Contact forces on a line: energy bounds for AAB, AAAB, AAAAB and AAAAAB with masses 2 : 1

Particles on a continuous line, at zero total momentum, have H = Σpᵢ²/2mᵢ − Σgᵢⱼ δ(xᵢ − xⱼ), with ħ = 1, masses m_A = 2 and m_B = 1, and couplings g_AA = 1 and g_AB = 3. Like particles are bosons. Bound the bottom E of the spectrum of AAB, AAAB, AAAAB and AAAAAB, and test its stability.

Bounds given as decimals are rounded outwards (lower ones down, upper ones up), and decimal values of ε down. Percentages come from the printed numbers.

Pairs. If the kinetic energy is shared out as Σaᵢⱼpᵢⱼ², with pᵢⱼ conjugate to xᵢ − xⱼ, each attractive pair contributes at least −g²/4a. With μ the reduced mass, the naive a = 1/[2μ(N − 1)], for N particles, drops the pairs' overall motion, and Hall and Post's a = (mᵢ + mⱼ)/(2μΣm) does not. Their optimized version also mixes spectators' momenta into each pᵢⱼ (particles are numbered alphabetically). Percentages are gaps to the best upper bound, relative to its size.
For AAB, the attractive pairs AA and AB get a = (1/4, 3/8) and E ≥ −1 + 2 × (−6) = −13 (57%), or a = (2/5, 9/20) and E ≥ −5/8 + 2 × (−5) = −85/8 (29%). With p₁₂ = (p₁ − p₂)/2 and p₁₃ = (p₁ − p₃)/2, the shares can be a = (0.2222, 0.5555), rounded down, and E ≥ −9.226 (12%).
For AAAB, the attractive pairs AA and AB get a = (1/6, 1/4) and E ≥ 3 × (−3/2) + 3 × (−9) = −63/2 (94%), or a = (2/7, 9/28) and E ≥ 3 × (−7/8) + 3 × (−7) = −189/8 (46%). With p₁₂ = (p₁ − p₂)/2 and p₁₄ = (p₁ − p₄)/2 − (1/34)(p₂ + p₃), the shares can be a = (0.15977, 0.46441), rounded down, and E ≥ −19.23 (19%).
For AAAAB, the attractive pairs AA and AB get a = (1/8, 3/16) and E ≥ 6 × (−2) + 4 × (−12) = −60 (119%), or a = (2/9, 1/4) and E ≥ 6 × (−9/8) + 4 × (−9) = −171/4 (56%). With p₁₂ = (p₁ − p₂)/2 and p₁₅ = (p₁ − p₅)/2 − (1/26)(p₂ + p₃ + p₄), the shares can be a = (0.13527, 0.39568), rounded down, and E ≥ −33.84 (24%).
For AAAAAB, the attractive pairs AA and AB get a = (1/10, 3/20) and E ≥ 10 × (−5/2) + 5 × (−15) = −100 (137%), or a = (2/11, 9/44) and E ≥ 10 × (−11/8) + 5 × (−11) = −275/4 (63%). With p₁₂ = (p₁ − p₂)/2 and p₁₆ = (p₁ − p₆)/2 − (1/24)(p₂ + p₃ + p₄ + p₅), the shares can be a = (0.11959, 0.34256), rounded down, and E ≥ −53.75 (27%).

Orderings. Cut space into the orderings of the particles, and split each contact's g into shares y and y′ for the two orderings that meet there. In one ordering, give the particles numbers u that step up by y from left to right. Completing the squares |∂ᵢΨ + 2mᵢuᵢΨ|², with Σmu shifted to 0, absorbs those shares and leaves the energy ε = −2[Σmu² − (Σmu)²/Σm], so E ≥ min ε. One choice is y = g/2. Another is Barta's, 2mᵢuᵢ = −∂ᵢ ln ψ for ψ = exp(−Σκᵢⱼ|xᵢ − xⱼ|) with κ = μg, and then ε is ψ's local energy. Mirror images are counted together.
For AAB, κ = 1 (AA) and 2 (AB).
ordering | ε for y = g/2 | 2mu from ψ | its ε
AAB | −27/5 | −3, −1, 4 | −21/2
ABA | −18 | −3, 0, 3 | −9/2
Halving is limited by ABA, where u = (0, 3/2, 3) and E ≥ −2[81/4 − (15/2)²/5] = −18 (118%). Barta's choice is limited by AAB, and gives E ≥ −21/2 (27%).
For AAAB, κ = 1 (AA) and 2 (AB).
ordering | ε for y = g/2 | 2mu from ψ | its ε
AAAB | −62/7 | −4, −2, 0, 6 | −23
AABA | −206/7 | −4, −2, 2, 4 | −11
Halving is limited by AABA, where u = (0, 1/2, 2, 7/2) and E ≥ −2[29 − 10²/7] = −206/7 (81%). Barta's choice is limited by AAAB, and gives E ≥ −23 (42%).
For AAAAB, κ = 1 (AA) and 2 (AB).
ordering | ε for y = g/2 | 2mu from ψ | its ε
AAAAB | −14 | −5, −3, −1, 1, 8 | −41
AAABA | −41 | −5, −3, −1, 4, 5 | −23
AABAA | −50 | −5, −3, 0, 3, 5 | −17
Halving is limited by AABAA, where u = (0, 1/2, 2, 7/2, 4) and E ≥ −2[61 − 18²/9] = −50 (82%). Barta's choice is limited by AAAAB, and gives E ≥ −41 (50%).
For AAAAAB, κ = 1 (AA) and 2 (AB).
ordering | ε for y = g/2 | 2mu from ψ | its ε
AAAAAB | −235/11 | −6, −4, −2, 0, 2, 10 | −65
AAAABA | −595/11 | −6, −4, −2, 0, 6, 6 | −41
AAABAA | −775/11 | −6, −4, −2, 2, 4, 6 | −29
Halving is limited by AAABAA, where u = (0, 1/2, 1, 5/2, 4, 9/2) and E ≥ −2[325/4 − (45/2)²/11] = −775/11 (67%). Barta's choice is limited by AAAAAB, and gives E ≥ −65 (54%).

Best shares. Maximizing min ε, with y + y′ ≥ g at each contact, is a convex problem, whose solution is rounded here. The last column compares its multipliers with the orderings' probabilities in the best one-term trial state, each rounded so that they add up to 1. For AAB:
ordering | y | ε | probability
AAB | 0.5, 1.97 | −8.386 | 0.697 / 0.641
ABA | 1.03, 1.03 | −8.488 | 0.303 / 0.359
So E ≥ −8.488, and with six decimals in y, E ≥ −8.417 (1.8%, 0.06 s).
For AAAB:
ordering | y | ε | probability
AAAB | 0.5, 0.5, 2.42 | −16.62 | 0.531 / 0.459
AABA | 0.5, 1.5, 0.58 | −16.61 | 0.469 / 0.541
So E ≥ −16.62, and with six decimals in y, E ≥ −16.61 (2.4%, 0.01 s).
For AAAAB:
ordering | y | ε | probability
AAAAB | 0.5, 0.5, 0.5, 2.85 | −28.04 | 0.423 / 0.355
AAABA | 0.5, 0.5, 1.95, 0.15 | −28.04 | 0.387 / 0.424
AABAA | 0.5, 1.05, 1.05, 0.5 | −28.04 | 0.190 / 0.221
So E ≥ −28.04 (2.3%, 0.02 s).
For AAAAAB:
ordering | y | ε | probability
AAAAAB | 0.5, 0.5, 0.5, 0.5, 3.27 | −43.16 | 0.348 / 0.281
AAAABA | 0.5, 0.5, 0.5, 2.39, −0.27 | −43.33 | 0.329 / 0.344
AAABAA | 0.5, 0.5, 1.5, 0.61, 0.5 | −43.10 | 0.323 / 0.375
So E ≥ −43.33, and with six decimals in y, E ≥ −43.20 (2.2%, 0.02 s).

Upper bounds. The state exp(−Σ c × gap between neighbours) is continuous if each rate c depends only on the two groups that the gap separates, and an ordering then has weight Π1/c, as does its mirror image.
For AAB, ψ has c = 3 (A|AB) and 4 (B|AA), and the weighted mean of its ε gives E ≤ −81/10. Rates (3.3, 3.7) give −8.227, and a sum of six such terms gives −8.267 (0.3 s).
For AAAB, ψ has c = 4 (A|AAB), 6 (B|AAA) and 6 (AA|AB), and the weighted mean of its ε gives E ≤ −79/5. Rates (4.5, 5.3, 6.3) give −16.16, and a sum of six such terms gives −16.22 (1.3 s).
For AAAAB, ψ has c = 5 (A|AAAB), 8 (B|AAAA), 8 (AA|AAB) and 9 (AB|AAA), and the weighted mean of its ε gives E ≤ −133/5. Rates (5.7, 6.8, 8.7, 9.1) give −27.30, and a sum of six such terms gives −27.40 (3.7 s).
For AAAAAB, ψ has c = 6 (A|AAAAB), 10 (B|AAAAA), 10 (AA|AAAB), 12 (AB|AAAA) and 12 (AAA|AAB), and the weighted mean of its ε gives E ≤ −41. Rates (6.8, 8.3, 11, 12, 13) give −42.09, and a sum of six such terms gives −42.26 (5.9 s).

Result. The same method bounds the fragments, whose energies are the break-up thresholds. For AAB, −8.417 ≤ E ≤ −8.267. The thresholds obey E(AB) ≥ −3 and E(AA) ≥ −1/2, so AAB is stable by at least 5.2. For AAAB, −16.61 ≤ E ≤ −16.22. The thresholds obey E(AAB) ≥ −8.42, E(AB) + E(AA) ≥ −3.50 and E(AAA) ≥ −2.00, so AAAB is stable by at least 7.8. For AAAAB, −28.04 ≤ E ≤ −27.40. The thresholds obey E(AAAB) ≥ −16.61, E(AAB) + E(AA) ≥ −8.92, E(AAA) + E(AB) ≥ −5.00 and E(AAAA) ≥ −5.00, so AAAAB is stable by at least 10. For AAAAAB, −43.20 ≤ E ≤ −42.26. The thresholds obey E(AAAAB) ≥ −28.04, E(AAAB) + E(AA) ≥ −17.11, E(AAB) + E(AAA) ≥ −10.42 and E(AAAAA) ≥ −10.00, and the rest are no lower than the last, so AAAAAB is stable by at least 14.